Two-orbital bosons with pair exchange on the three-dimensional Lieb lattice at filling 1

Each site of the infinite three-dimensional Lieb lattice (A sites at the corners of cubes and B sites on their edges) holds any number of bosons a and b, with n = n_a + n_b. An A site (1/4 of all) has 6 neighbours, and a B site has 2 neighbours.
H = −Σ_⟨ij⟩ K_ij + Σ u_i, with K_ij = a_i†a_j + b_i†b_j + h.c. and u = (9/4)n(n − 1) − ¾(a†² + b†²)(a² + b²).
Bound e, the lowest energy per site at mean density ⟨n⟩ = 1.

Bounds and percentage ranges are rounded outwards (lower ends down, upper ends up). Gaps and other percentages come from the printed numbers.

Anderson's bound writes H as a sum of overlapping cluster Hamiltonians h, each at least its lowest level. A chemical potential handles the density: replacing u by v = u + 0.92n shifts e by 0.92. Each h conserves N = Σ n, so small N can be diagonalized (levels at or near the minimum are rounded down, to certified floors). For the tail of large N, h is bounded by a sum of one-site floors, since ±K_ij ≤ n_i + n_j, and (a†² + b†²)(a² + b²) ≤ n² gives u ≥ −(9/4)n + (3/2)n².
A bond, from A to B, has h = −K₁₂ + (1/6)v₁ + ½v₂. For N = 0…6 the lowest levels are 0, −0.705, −1.2117, −1.2113, −1.018, −0.28, 0.646. For whole n the floor is 0.25n² − (733/600)n ≥ n − 733/150 on A and 0.75n² − 1.665n ≥ n − 2.33 on B, so h ≥ N − 433/60, which is at least −0.2167 from N = 7 on. So e ≥ −0.92 + 3/2 × (−1.2117) ≥ −2.738.

Trial states bound e from above. The best Gutzwiller product of one-site states that was found has probabilities P(0), P(1), … ≈ 0.141, 0.401, 0.329, 0.109, 0.018, 0.002, <0.001, … with a condensate amplitude of 1.17 on A, and 0.340, 0.492, 0.152, 0.015, 0.001, <0.001, … with a condensate amplitude of 0.87 on B. From its unrounded amplitudes, on-site energy 0.887 and hopping −3.068 give e ≤ −2.181. Products of clusters of 2 and 1 sites, holding 1/6 of the bonds, give −2.189.

In the table, a cluster's bonds first have equal weights within a class, each with its share of its ends. Then each u, n and bond gets its own weight. The chemical potential is optimized for every entry. Sectors up to the listed N are certified one by one, on symmetric states, which hold the lowest level by Perron–Frobenius. Gaps from the reweighted bounds to −2.189 are relative to T = 3.07, the size of the hopping energy in the cluster product.
clusters | sites | N ≤ | states in the largest sector | e ≥ (equal) | e ≥ (reweighted) | gap | seconds
bonds | 2 | 18 | 1330 | −2.738 | −2.738 | 18% | 0.3
pairs of adjacent bonds | 3, 3 | 11 | 2240 | −2.565 | −2.548 | 12% | 0.9

Once averaged over the lattice's symmetries, a state has the same ⟨n⟩, ⟨u⟩ and ⟨K⟩ throughout each class, and reweighting exploits that. The optimum of the equally weighted pairs of adjacent bonds has these uncertified averages:
part | averages | its best share of the class's u or K
α: 1 A site of degree 2 | ⟨n⟩ = 1.44, ⟨u⟩ = 1.44 | 0.13
β: 2 B sites of degree 1 | ⟨n⟩ = 0.78, ⟨u⟩ = 0.28 | 0.05
2 bonds α–β | ⟨K⟩ = 2.05 | 0.08
γ: 1 B site of degree 2 | ⟨n⟩ = 0.88, ⟨u⟩ = 0.44 | 0.95
δ: 2 A sites of degree 1 | ⟨n⟩ = 1.56, ⟨u⟩ = 1.64 | 0.87
2 bonds γ–δ | ⟨K⟩ = 2.24 | 0.92
After reweighting, ⟨u⟩ = 1.74 on A sites, ⟨u⟩ = 0.35 on B sites and ⟨K⟩ = 2.16 on bonds. Leaving the weights of n, of u or of the bonds unoptimized gives −2.560, −2.557 or −2.554. With all weights free, also making equivalent sites agree on every P(n) up to n = 4 gives −2.547. Thus −2.547 ≤ e ≤ −2.189, and the Gutzwiller bound is too high by 0.26% to 12% of T.

With the hopping scaled by s, using reweighted pairs of adjacent bonds:
s | e ≥ | Gutzwiller e ≤
1/4 | −0.328 | −0.178
1/2 | −0.988 | −0.744
3/4 | −1.748 | −1.433
5/4 | −3.364 | −2.961
3/2 | −4.190 | −3.762
2 | −5.855 | −5.400
As e is concave in s, the true hopping energy at s = 1 is at least (−5.855 + 2.189)/1 = −3.666 and at most (−2.189 + 0.328)/0.75 < −2.481.